Ground state of a quantum graph with one independent loop and five Dirichlet ends

The wires are AB, AC, BD, BL, CE, DF, DG, FH, FI, HJ, IK, JL, JM, AO, CO, HO, IO, LO of length 1. On each, the Hamiltonian is −d²/dx². At an end marked O, ψ = 0. At the vertices A to M, ψ is continuous and its outgoing slopes add up to zero. Bound the lowest level λ₁.

Bounds are rounded outwards (lower ones down, upper ones up), and the tabulated energies are rounded up. Gaps come from the printed bounds.

The total length is 18, and cutting CE, DG, IK or JM would isolate a part from O, so rearrangement onto an interval with one free end gives λ₁ ≥ π²/1296 ≥ 0.00761.

The torsion function w solves −w″ = 1. Its vertex values, named after the vertices, obey Σ(own − neighbour's)/ℓ = Σℓ/2, summed over a vertex's wires, of lengths ℓ:

6A − 2B − 2C = 3
−2A + 6B − 2D − 2L = 3
−2A + 6C − 2E = 3
−2B + 6D − 2F − 2G = 3
−2C + 2E = 1
−2D + 6F − 2H − 2I = 3
−2D + 2G = 1
−2F + 6H − 2J = 3
−2F + 6I − 2K = 3
−2H + 6J − 2L − 2M = 3
−2I + 2K = 1
−2B − 2J + 6L = 3
−2J + 2M = 1

So (A, B, C, D, E, F, G, H, I, J, K, L, M) = (1546, 2470, 1331, 3085, 1610, 2584, 3364, 1980, 1850, 2519, 2129, 1942, 2798)/558.

wire | ℓ | w, with x from the first end | maximum | ∫w | ∫w²
AB | 1 | 773/279 + 401x/186 − x²/2 | 4.427 at B | 3.682 | 13.79
AC | 1 | 773/279 + 32x/279 − x²/2 | 2.777 at x = 32/279 | 2.661 | 7.10
BD | 1 | 1235/279 + 149x/93 − x²/2 | 5.529 at D | 5.061 | 25.72
BL | 1 | 1235/279 − 83x/186 − x²/2 | 4.427 at B | 4.037 | 16.37
CE | 1 | 1331/558 + x − x²/2 | 2.885 at E | 2.719 | 7.41
DF | 1 | 3085/558 − 37x/93 − x²/2 | 5.529 at D | 5.163 | 26.73
DG | 1 | 3085/558 + x − x²/2 | 6.029 at G | 5.862 | 34.39
FH | 1 | 1292/279 − 325x/558 − x²/2 | 4.631 at F | 4.173 | 17.51
FI | 1 | 1292/279 − 455x/558 − x²/2 | 4.631 at F | 4.056 | 16.60
HJ | 1 | 110/31 + 409x/279 − x²/2 | 4.514 at J | 4.115 | 17.01
IK | 1 | 925/279 + x − x²/2 | 3.815 at K | 3.649 | 13.34
JL | 1 | 2519/558 − 149x/279 − x²/2 | 4.514 at J | 4.081 | 16.74
JM | 1 | 2519/558 + x − x²/2 | 5.014 at M | 4.848 | 23.52
AO | 1 | 773/279 − 1267x/558 − x²/2 | 2.771 at A | 1.469 | 2.80
CO | 1 | 1331/558 − 526x/279 − x²/2 | 2.385 at C | 1.276 | 2.10
HO | 1 | 110/31 − 189x/62 − x²/2 | 110/31 at H | 1.858 | 4.50
IO | 1 | 925/279 − 1571x/558 − x²/2 | 3.315 at I | 1.741 | 3.95
LO | 1 | 971/279 − 1663x/558 − x²/2 | 3.480 at L | 1.823 | 4.34

For a positive function, the least value of −w″/w is a lower bound (Barta), so λ₁ ≥ 1/max w ≥ 0.1658. As a trial state, w gives λ₁ ≤ ∫w/∫w² ≈ 62.27/253.9, at most 0.2453.

Grounding one more vertex (ψ = 0 there) gives a lowest level of at most λ₂. The new torsion function peaks at 5.014 for A, 7/2 for B, 5.674 for C, 3.665 for D, 5.863 for E, 3.455 for F, 4.287 for G, 4.508 for H, 92/19 for I, 4.791 for J, 5.475 for K, 4.563 for L and 5.389 for M. With F grounded it has A = 215/101, B = 285/101, C = 417/202, D = 487/202, E = 259/101, G = 294/101, H = 150/101, I = 1, J = 597/202, K = 3/2, L = 245/101, M = 349/101 and peaks at M, so Barta gives λ₂ ≥ 0.289.

With more digits, the energy of w is 62.272/253.90 ≈ 0.24526, and its variance is 18/253.90 − 0.24526² ≈ 0.01074. Temple's bound is 0.24526 − 0.01074/(0.289 − 0.24526), which leaves nothing. Each further step solves −v″ = w and replaces w by v. The table gives its energy and variance, and Temple's bound both with λ₂ ≥ 0.289 and with λ₂ ≥ 0.6, which an exact count of levels proves.

step | upper | variance | lower, with 0.289 | with 0.6 | smaller gap/upper | time so far
1 | 0.24526 | 0.01074 | no bound | 0.2149 | 12% | <1 ms
2 | 0.23835 | 0.000359 | 0.23126 | 0.23735 | 0.42% | 3 ms
3 | 0.2377122 | 3.71×10⁻⁵ | 0.23698 | 0.23760 | 0.047% | 5 ms
4 | 0.237642 | 4.25×10⁻⁶ | 0.237559 | 0.237630 | 0.0050% | 9 ms